A Robin wall in a quartic potential

(a) A particle on x > 0, with ψ′(0) = −2ψ(0), has H = −d²/dx² + V with V = 4x⁴ − 2x² + 2x (ħ²/2m = 1). Enclose its lowest energy E₀.
(b) As in (a), with V = 4x⁴ − 2x² + 4x.
(c) As in (a), with V = 4x⁴ − 2x² + 9x.

Bounds are rounded outwards (lower ones down, upper ones up). Gaps and percentages come from the rounded numbers as printed.

(a) The energy is ∫(ψ′² + Vψ²) − 2ψ(0)². Completing the square with any W gives ∫((ψ′ + Wψ)² + Uψ²), with U = V + W′ − W², plus a boundary term. The boundary term is (W(0) − 2)ψ(0)², so W(0) = 2 gives E₀ ≥ inf U.

For W = 2, U = 4x⁴ − 2x² + 2x − 4, and
  U + 4 = 4x⁴ − 2x² + 2x = x(x − 1/2)²(4x + 4) + x² + x ≥ 0
so E₀ ≥ −4.

With W = 2 + ax, inf U is largest near a = 0.351. For W = 2 + 7x/20, U = 4x⁴ − 2x² + 2x + 7/20 − (49x²/400 + 7x/5 + 4), and
  U + 73/20 = 4x⁴ − 849x²/400 + 3x/5 = 4x²(x − 2/5)² + (16/5)x(x − 221/512)² + 311x/81920 ≥ 0
so E₀ ≥ −73/20 = −3.65.

Upper bound. In this form of the energy a trial state needs no condition at 0. Take ψ = (1 + x)φ with φ = e^(−3x), so that ψ′/φ = −3x − 2. Averaging over the normalized φ², ⟨xⁿ⁺¹⟩/⟨xⁿ⟩ = (n + 1)/6, so ⟨x⟩ = 1/6, ⟨x²⟩ = 1/18, ⟨x³⟩ = 1/36, ⟨x⁴⟩ = 1/54, ⟨x⁵⟩ = 5/324 and ⟨x⁶⟩ = 5/324. Then
  norm = ⟨x² + 2x + 1⟩ = 1/18 + 1/3 + 1 = 25/18
  kinetic = ⟨9x² + 12x + 4⟩ = 1/2 + 2 + 4 = 13/2
  potential = ⟨4x⁶ + 8x⁵ + 2x⁴ − 2x³ + 2x² + 2x⟩ = 5/81 + 10/81 + 1/27 − 1/18 + 1/9 + 1/3 = 11/18
Also ψ(0)²/∫φ² = 6, so E₀ ≤ (13/2 + 11/18 − 12)/(25/18) = −88/25 = −3.52.

Take ψ = (1 + 2x + 2x²)φ with φ = e^(−4x), so that ψ′/φ = −8x² − 4x − 2. Averaging over the normalized φ², ⟨xⁿ⁺¹⟩/⟨xⁿ⟩ = (n + 1)/8, so ⟨x⟩ = 1/8, ⟨x²⟩ = 1/32, ⟨x³⟩ = 3/256, ⟨x⁴⟩ = 3/512, ⟨x⁵⟩ = 15/4096, ⟨x⁶⟩ = 45/16384, ⟨x⁷⟩ = 315/131072 and ⟨x⁸⟩ = 315/131072. Then
  norm = ⟨4x⁴ + 8x³ + 8x² + 4x + 1⟩ = 3/128 + 3/32 + 1/4 + 1/2 + 1 = 239/128
  kinetic = ⟨64x⁴ + 64x³ + 48x² + 16x + 4⟩ = 3/8 + 3/4 + 3/2 + 2 + 4 = 69/8
  potential = ⟨16x⁸ + 32x⁷ + 24x⁶ + 8x⁵ + 4x⁴ + 8x³ + 6x² + 2x⟩ = 315/8192 + 315/4096 + 135/2048 + 15/512 + 3/128 + 3/32 + 3/16 + 1/4 = 6269/8192
Also ψ(0)²/∫φ² = 8, so E₀ ≤ (69/8 + 6269/8192 − 16)/(239/128) < −3.539.

So −3.650 ≤ E₀ ≤ −3.539, a gap of 25% of the height above the sum of min V and the bare contact level (0.449). Numerically (uncertified) E₀ ≈ −3.5506. On the same scale the lower bounds −4.000 and −3.650 miss it by 100% and 22%, and the upper bounds −3.520 and −3.539 by 6.8% and 2.6%.

(b) The boundary term is (W(0) − 2)ψ(0)², so W(0) = 2 gives E₀ ≥ inf U.

For W = 2, U = 4x⁴ − 2x² + 4x − 4, and
  U + 4 = 4x⁴ − 2x² + 4x = x(x − 2/3)²(4x + 16/3) + 10x²/3 + 44x/27 ≥ 0
so E₀ ≥ −4.

With W = 2 + ax + bx², inf U is largest near a = 0.796 and b = −0.0794. For W = 2 + 4x/5 − x²/5, U = 4x⁴ − 2x² + 4x + 4/5 − 2x/5 − (x⁴/25 − 8x³/25 − 4x²/25 + 16x/5 + 4), and
  U + 129/40 = 99x⁴/25 + 8x³/25 − 46x²/25 + 2x/5 + 1/40 = x(x − 2/5)²(99x/25 + 436/125) + (198/625)(x − 1/4)² + x/3125 + 13/2500 ≥ 0
so E₀ ≥ −129/40 = −3.225.

Upper bound. Take ψ = (1 + 7x/4)φ with φ = e^(−7x/2), so that ψ′/φ = −49x/8 − 7/4. Averaging over the normalized φ², ⟨xⁿ⁺¹⟩/⟨xⁿ⟩ = (n + 1)/7, so ⟨x⟩ = 1/7, ⟨x²⟩ = 2/49, ⟨x³⟩ = 6/343, ⟨x⁴⟩ = 24/2401, ⟨x⁵⟩ = 120/16807 and ⟨x⁶⟩ = 720/117649. Then
  norm = ⟨49x²/16 + 7x/2 + 1⟩ = 1/8 + 1/2 + 1 = 13/8
  kinetic = ⟨2401x²/64 + 343x/16 + 49/16⟩ = 49/32 + 49/16 + 49/16 = 245/32
  potential = ⟨49x⁶/4 + 14x⁵ − 17x⁴/8 + 21x³/4 + 12x² + 4x⟩ = 180/2401 + 240/2401 − 51/2401 + 9/98 + 24/49 + 4/7 = 6275/4802
Also ψ(0)²/∫φ² = 7, so E₀ ≤ (245/32 + 6275/4802 − 14)/(13/8) < −3.099.

So −3.225 ≤ E₀ ≤ −3.099, a gap of 14% of the height above the sum of min V and the bare contact level (0.876). Numerically (uncertified) E₀ ≈ −3.1239. On the same scale the lower bounds −4.000 and −3.225 miss it by 100% and 12%, and the upper by 2.8%.

(c) The boundary term is (W(0) − 2)ψ(0)², so W(0) = 2 gives E₀ ≥ inf U.

For W = 2, U = 4x⁴ − 2x² + 9x − 4, and
  U + 4 = 4x⁴ − 2x² + 9x = x(x − 1)²(4x + 8) + 10x² + x ≥ 0
so E₀ ≥ −4.

With W = 2 + ax, inf U is largest near a = 1.72. For W = 2 + 17x/10, U = 4x⁴ − 2x² + 9x + 17/10 − (289x²/100 + 34x/5 + 4), and
  U + 37/16 = 4x⁴ − 489x²/100 + 11x/5 + 1/80 = x(x − 13/20)²(4x + 26/5) + 9x²/50 + 3x/1000 + 1/80 ≥ 0
so E₀ ≥ −37/16 > −2.313.

With W = 2 + ax + bx², inf U is largest near a = 1.81 and b = −0.537. For W = 2 + 9x/5 − 2x²/5, U = 4x⁴ − 2x² + 9x + 9/5 − 4x/5 − (4x⁴/25 − 36x³/25 + 41x²/25 + 36x/5 + 4), and
  U + 11/5 = 96x⁴/25 + 36x³/25 − 91x²/25 + x = x(x − 5/12)²(96x/25 + 71/250) + (1089/250)x(x − 185/396)² ≥ 0
so E₀ ≥ −11/5 = −2.2.

Upper bound. Take ψ = (1 + 9x/4)φ with φ = e^(−4x), so that ψ′/φ = −9x − 7/4. Averaging over the normalized φ², ⟨xⁿ⁺¹⟩/⟨xⁿ⟩ = (n + 1)/8, so ⟨x⟩ = 1/8, ⟨x²⟩ = 1/32, ⟨x³⟩ = 3/256, ⟨x⁴⟩ = 3/512, ⟨x⁵⟩ = 15/4096 and ⟨x⁶⟩ = 45/16384. Then
  norm = ⟨81x²/16 + 9x/2 + 1⟩ = 81/512 + 9/16 + 1 = 881/512
  kinetic = ⟨81x² + 63x/2 + 49/16⟩ = 81/32 + 63/16 + 49/16 = 305/32
  potential = ⟨81x⁶/4 + 18x⁵ − 49x⁴/8 + 585x³/16 + 77x²/2 + 9x⟩ = 3645/65536 + 135/2048 − 147/4096 + 1755/4096 + 77/64 + 9/8 = 186269/65536
Also ψ(0)²/∫φ² = 8, so E₀ ≤ (305/32 + 186269/65536 − 16)/(881/512) < −2.107.

So −2.200 ≤ E₀ ≤ −2.107, a gap of 5.0% of the height above the sum of min V and the bare contact level (1.87). Numerically (uncertified) E₀ ≈ −2.1273. On the same scale the lower bounds −4.000, −2.313 and −2.200 miss it by 100%, 9.9% and 3.9%, and the upper by 1.1%.